An exciton in a square quantum well in a magnetic field

An electron and a hole with m_h/m_e = 1 lie between hard walls at z = 0 and 0.5. With p their relative momentum in the plane and r their distance, H = ½(p + A)² − 0.25∂²/∂z_e² − 0.25∂²/∂z_h² − 1/r, and A = 2.5(−y, x), in effective atomic units. In the continuum, enclose E, the lowest level with L_z = 0 that is even about the midplane, measured from 2π² + 2.5.

Bounds are rounded outwards (lower ones down, upper ones up), with the costs Δ rounded down, and θ and the lowest K up. Percentages come from the printed bounds, and the one after “at most” is rounded up.

With ρ the distance in the plane, 1/r ≤ 1/ρ, and dropping the diamagnetic term gives the two-dimensional level n = 1/2, E ≥ −2 − 2.5, the last term being B(L_z − 1)/2.

Subband n is sin(nπz/0.5). The next six pairs of electron and hole subbands of even parity, (2, 2), (1, 3), (3, 1), (3, 3), (2, 4) and (4, 2), cost 3, 4, 4, 8, 9 and 9 times 2π² more than the lowest, or at least Δ = 59.2, 78.9, 78.9, 157, 177 and 177. Hydrogen's ground state and the diamagnetic inequality give ⟨1/r⟩ ≤ √(2⟨K⟩) for the whole kinetic energy K. The ratio of that bound to K's excess over the threshold falls as K grows. So in the higher subbands it is greatest at their lowest K, about 81.5, where it's √163/59.2 ≤ θ = 0.22. So 0.78Δ is left after the attraction. Let V(ρ) be the elements of 1/r from the lowest subband, with V₁ the diagonal one. Keeping that subband alone, the planar well of depth V₁ bounds E from above. Completing a square with each higher subband's remaining cost gives the deeper well W = V₁ + ΣV²/(0.78Δ), which bounds it from below. The table shows three of the V. Its W sums five, unrounded, and charges the rest of the variance to the sixth Δ.
ρ | 1/ρ | V₁ | V to (2, 2) | V to (1, 3) | V to (3, 1) | variance of 1/r | W | 0.92/ρ − 0.23 + 3.125ρ²
0.02 | 50.0 | 16.0 | 6.4 | −3.3 | −3.3 | 160 | 18.0 | 45.8
0.03 | 33.3 | 13.7 | 4.9 | −2.6 | −2.6 | 78 | 14.7 | 30.4
0.05 | 20.0 | 10.8 | 3.2 | −1.7 | −1.7 | 27 | 11.2 | 18.2
0.08 | 12.5 | 8.34 | 2.0 | −1.1 | −1.1 | 8.2 | 8.48 | 11.3
0.1 | 10.0 | 7.26 | 1.5 | −0.80 | −0.80 | 4.3 | 7.33 | 9.00
0.2 | 5.00 | 4.37 | 0.46 | −0.26 | −0.26 | 0.37 | 4.38 | 4.50
0.3 | 3.33 | 3.10 | 0.19 | −0.11 | −0.11 | 0.063 | 3.10 | 3.12
0.5 | 2.00 | 1.94 | 0.053 | −0.031 | −0.031 | 0.0049 | 1.94 | 2.39
0.7 | 1.43 | 1.41 | 0.021 | −0.012 | −0.012 | 7.7e-4 | 1.41 | 2.62
1 | 1.00 | 0.992 | 0.0077 | −0.0045 | −0.0045 | 1.0e-4 | 0.992 | 3.82
The last column is proved to exceed W, so E ≥ −2.5 + 0.23 − 0.92²/(2·0.5²) ≥ −3.97. The mean squared separation along z is 0.25·(1/6 − 1/π²) ≈ 0.01634, so far out V₁ ≈ 1/ρ − 0.00817/ρ³.

Fine staircases put V₁'s level between −2.7127 and −2.7052, so E ≤ −2.7052. All the V² add up to the variance of 1/r in the lowest subband, so W's sum can stop after a few terms, with the remainder charged to the next Δ:
terms | next Δ | lower | gap/binding | seconds
0 | 59.2 | −2.7664 | 2.3% | 0.4
1 | 78.9 | −2.7564 | 1.9% | 0.4
2 | 78.9 | −2.7564 | 1.9% | 0.4
3 | 157 | −2.7449 | 1.5% | 0.4
5 | 177 | −2.7438 | 1.4% | 0.4
So one subband misses at most 1.5% of the binding energy, which is taken at the upper bound. The staircases' own error is 19% of the last gap.

The one-subband state has ⟨ρ⟩ ≈ 0.440 and ⟨V₁⟩ ≈ 3.05, and ⟨V²⟩/Δ is 0.66/59.2 ≈ 0.011 for (2, 2), 0.19/78.9 ≈ 0.0024 for (1, 3), 0.19/78.9 ≈ 0.0024 for (3, 1), 0.27/157 ≈ 0.0017 for (3, 3) and 0.066/177 ≈ 3.7e-4 for (2, 4) (uncertified).

Scaling the width, with each E measured from its own subband:
width | θ | lower | upper | gap/binding
0.15 | 0.064 | −3.27548 | −3.26861 | 0.21%
0.3 | 0.13 | −2.9984 | −2.9811 | 0.58%
0.4 | 0.18 | −2.8591 | −2.8322 | 0.95%
0.5 | 0.22 | −2.7438 | −2.7052 | 1.4%
0.6 | 0.27 | −2.6480 | −2.5946 | 2.1%